⁵⁰Ca in the f7/2–p3/2–p1/2–f5/2 shell model with a surface delta force

⁵⁰Ca is modelled as ten neutrons outside an inert ⁴⁰Ca core, in the finite basis of the orbits 0f7/2, 1p3/2, 1p1/2 and 0f5/2 at ε = 0, 2.1, 4 and 6.5 MeV. They interact only through the surface delta force −4πA δ(Ω₁₂), with all radial integrals set to 1 and A = 0.4 MeV. Bound the ground-state energy E, the lowest of 17,276 levels.

After allowing for any numerical error, bounds are rounded outwards (lower ones down, upper ones up). Gaps come from the printed numbers, and each set of other percentages is rounded to sum to 100%, counting any unlisted rest.

Some diagonal elements of the interaction V, in MeV:
f7/2–f7/2, J = 0, 2, 4, 6: −1.60, −0.38, −0.19, −0.09
f7/2–p3/2, J = 2…5: −0.82, 0, −0.25, 0
f7/2–p1/2, J = 3, 4: 0, −0.36
p3/2–p3/2, J = 0, 2: −0.80, −0.16
p3/2–p1/2, J = 1, 2: 0, −0.32
p1/2–p1/2, J = 0: −0.40
Between J = 0 pairs in f7/2, p3/2, p1/2, f5/2, V ≈ [−1.60, −1.13, −0.80, −1.39; −1.13, −0.80, −0.57, −0.98; −0.80, −0.57, −0.40, −0.69; −1.39, −0.98, −0.69, −1.20].

Average over all determinants of (f7/2)⁸ (p3/2)². Pair counts times means of the unrounded V are 28·(−0.2286) for f7/2–f7/2, 16·(−0.2000) for f7/2–p3/2 and 1·(−0.2667) for p3/2–p3/2. With Σε = 4.2, this centroid gives E ≤ −5.66.

H is the sum over 45 pairs of V + (ε₁ + ε₂)/9, whose lowest eigenvalues are at least −3.472 (J = 0), −2.134 (J = 2), −1.058 (J = 4) and −0.228 (J = 6). So E ≥ 45·(−3.472) ≥ −156.24. By Yang's bound one pair state holds at most 10·12/(2·20) = 3 pairs, so filling the multiplets gives E ≥ 3·(−3.472) + 15·(−2.134) + 27·(−1.058) ≥ −71.00.

Minimizing ⟨H⟩ over two-body density matrices that obey necessary conditions gives a lower bound. Coupled to good angular momentum, the matrix has 94 entries. D, Q and G require ⟨O†O⟩ ≥ 0 for O = aa, a†a† and a†a, and T1 and T2 require ⟨O†O + OO†⟩ ≥ 0 for a†a†a† and a†a†a, in blocks labelled by the rank of O. Where a row's optimum clearly violates a block not yet imposed, one is named.
conditions | blocks, largest size | E ≥ | gap | violated eigenvalue | time
D | 7, 8 | −156.20 | 8126% | G(1): −5.2 | 30 ms
DQ | 14, 8 | −152.31 | 7914% | G(1): −4.0 | 50 ms
DG | 15, 13 | −8.03 | 30% | Q(0): −0.15 | 90 ms
DQG | 22, 13 | −7.90 | 22% | T2(3/2): −0.023 | 0.1 s
+T1 | 31, 28 | −7.80 | 17% | T2(5/2): −0.010 | 0.3 s
+T2 | 41, 89 | −7.61 | 6.6% | – | 3 s
From above, Hartree–Fock (0.2 s) gives −5.91, seniority 0 (22 states, 20 ms) gives −7.26 and diagonalization (17,276 states, 1 s) gives −7.49. So −7.61 ≤ E ≤ −7.49 MeV, with the lower bound from the +T2 row, whose own certificate isn't printed. Gaps to that upper bound are shares of 1.83 MeV, the trial state's gain below the centroid.

In the trial state, the DQG certificate's squares make up its gap of 0.41 MeV (G 70%, D 20%, Q 10%). Of its 8 G blocks, these matter most. Listed, from unrounded values, are the lowest eigenvalue at the DQ optimum, the MeV lost if the block is dropped, its squares' value in the trial state, and the main transitions in its leading square.
block | eigenvalue | loss | value | transitions
(1) | −4.00 | 3.0 | 0.05 | 54% f5/2→f5/2, 44% f7/2→f7/2
(3) | −4.00 | 1.3 | 0.07 | 26% f5/2→p1/2, 18% f7/2→f7/2, 16% p3/2→f7/2
(2) | −4.00 | 0.25 | 0.09 | 30% f5/2→f7/2, 20% p3/2→f7/2, 17% f5/2→p3/2
(4) | −4.00 | 0.19 | 0.06 | 36% f5/2→p3/2, 27% f5/2→f7/2, 26% p1/2→f7/2
(5) | −4.00 | 0.017 | 0.01 | 46% f7/2→f7/2, 39% p3/2→f7/2, 9% f5/2→f5/2

The orbits' occupations (uncertified), and the number of pairs in the fullest J = 0 state, with I the total spin:
optimum | f7/2 | p3/2 | p1/2 | f5/2 | pairs | ⟨I²⟩
DQ | 4.00 | 2.00 | 1.00 | 3.00 | 45.00 | −780.0
DQG | 7.64 | 2.09 | 0.11 | 0.16 | 1.36 | 0.04
+T1 | 7.63 | 2.09 | 0.13 | 0.15 | 1.43 | 0.03
+T2 | 7.65 | 2.11 | 0.11 | 0.13 | 1.41 | 0.4
Hartree–Fock | 7.99 | 2.00 | 0.01 | <0.001 | 1.00 | 3.2
seniority 0 | 7.65 | 2.12 | 0.12 | 0.10 | 1.48 | 0
diagonalization | 7.66 | 2.12 | 0.11 | 0.12 | 1.43 | 0

The lowest level of each of these spins, with the same H, has these two lower bounds and upper bound:
I | DQG | +T2 | E ≤
0 | −7.90 | −7.53 | −7.49
2 | −7.64 | −7.28 | −6.57
4 | −6.88 | −6.22 | −4.46
6 | −5.57 | −4.44 | −2.19
8 | −3.66 | −1.94 | −0.02
10 | −1.07 | 1.36 | 2.62
Above the I = 0 level, I = 2 lies at 0.21 to 0.96, I = 4 lies at 1.27 to 3.07 and I = 6 lies at 3.05 to 5.34 MeV, and I = 8 and 10 lie above it too.